The third electron miniband of an InAs/InP superlattice with five layers in 20.5 nm

At zero in-plane momentum, an electron's envelope u(z) has H = −(d/dz) p (d/dz) + V, with p = (38.1/m) meV nm² for a relative mass m. These model layers repeat without end:

layer | material | d (nm) | V (meV) | m
1 | InP | 2 | 600 | 0.08
2 | InAs | 6 | 0 | 0.023
3 | InP | 3 | 600 | 0.08
4 | InAs | 7 | 0 | 0.023
5 | InAs0.5P0.5 | 2.5 | 300 | 0.05

Enclose miniband 3 for all Bloch vectors, in meV.

All bounds are rounded outwards (lower ones down, upper ones up). Widths, gaps and percentages come from the printed bounds.

A free (Neumann) cut lets u jump, so it can only lower the levels. A hard (Dirichlet) one forces u = 0, and can only raise them. Neither leaves any dependence on the Bloch vector. Cutting all five interfaces leaves boxes with levels V + p(jπ/d)², from j = 0 if free and j = 1 if hard. Here p ≈ 476.3, 1656.5, 476.3, 1656.5, 762.0 and pπ²/d² ≈ 1175, 454.1, 522.3, 333.7, 1203. Rounded outwards, the free levels start 0, 0, 300, 333 and the hard ones 334, 455, 1123, 1335.

Cutting through the middles of layers 1 and 3 leaves two wells.

between layers | lowest free levels ≥ | lowest hard levels ≤
1 and 3 | 107.5, 515.7 | 139.1, 668.3
3 and 1 | 91.9, 384.9, 635.9 | 99.0, 432.5, 830.3

Sorted, these put miniband 3 in [384.9, 432.5] and miniband 4 above 515.7, which proves a gap between them.

Each level is certified by a count. A layer's solution with end values u and w gives ⟨H − E⟩ = a(u² + w²) − 2buw, where q = √(|E − V|/p), a = pq cot qd and b = pq/sin qd (hyperbolic if E < V). Adding these forms gives an exact Schur complement, a cyclic matrix in which neighbouring interfaces couple by −b (the last by +b if u is antiperiodic). So the levels below E number Σ ⌊qd/π⌋, over layers with E > V, plus that matrix's negative pivots (Wittrick–Williams).

By Floquet theory the bottom of miniband 3 is the third periodic level. At E = 402.3, with p and q unrounded in the later columns:

layer | E − V | q | qd | a | b
1 | −197.7 | 0.6443 | 1.289 | 357.31 | 183.08
2 | 402.3 | 0.4928 | 2.957 | −4368.17 | 4443.80
3 | −197.7 | 0.6443 | 1.933 | 319.98 | 90.72
4 | 402.3 | 0.4928 | 3.450 | 2565.65 | −2692.40
5 | 102.3 | 0.3664 | 0.916 | 214.37 | 352.00

From the interface before layer 1, the diagonal is 571.68, −4010.86, −4048.19, 2885.63, 2780.02 and the corner entry −352.00. These rounded entries have pivots 572, −4069, 804, 2875, 0.45, of the same signs as the exact ones, so the count is 1 + 1 = 2 and the bottom is above 402.3.

The top of miniband 3 is the third antiperiodic level. At E = 410.2:

layer | E − V | q | qd | a | b
1 | −189.8 | 0.6313 | 1.263 | 352.97229 | 184.92482
2 | 410.2 | 0.4976 | 2.986 | −5245.86380 | 5310.23467
3 | −189.8 | 0.6313 | 1.894 | 314.58598 | 92.58558
4 | 410.2 | 0.4976 | 3.483 | 2317.35064 | −2459.59737
5 | 110.2 | 0.3803 | 0.951 | 206.90922 | 356.06717

From the interface before layer 1, the diagonal is 559.88151, −4892.89151, −4931.27782, 2631.93662, 2524.25986 and the corner entry 356.06717. These rounded entries have pivots 560, −4954, 761, 2621, −0.0025, of the same signs as the exact ones, so the count is 1 + 2 = 3 and the top is below 410.2.

Bisecting on the same count gives the levels for each choice of cut:

cut at | bottom ≥ | top ≤ | excess over the last row's width | time
every interface | 300 | 1123 | 1.0×10⁴% | –
every barrier | 384.9 | 432.5 | 507% | 0.3 s
middle of layer 1 only | 394.2 | 418.0 | 204% | 70 ms on average
middle of layer 2 only | 123 | 553 | 5385% | –
middle of layer 3 only | 395.4 | 419.3 | 205% | –
middle of layer 4 only | 123 | 465 | 4262% | –
middle of layer 5 only | 386 | 507 | 1443% | –
no cut | 402.36 | 410.20 | – | 59 ms

The free cut in layer 1 loses about 8.2 at the bottom. Adding γu² just after it and subtracting γu² just before it changes nothing in the uncut crystal, but makes the bound 400.19 at γ = −130, 402.36 at γ = −250 and 279.58 at γ = −500 meV nm. These γ are chosen from the uncut crystal's edge state, as about half, once and twice its p(du/dz)/u ≈ −251 there.

With no cut, the bottom is also at most 402.37 and the top at least 410.19, so the width lies in [7.82, 7.84]. Miniband 2 ends in [123.62, 123.63], so the gap below lies in [278.73, 278.75]. Miniband 4 starts in [552.63, 552.64], so the gap above lies in [142.43, 142.45].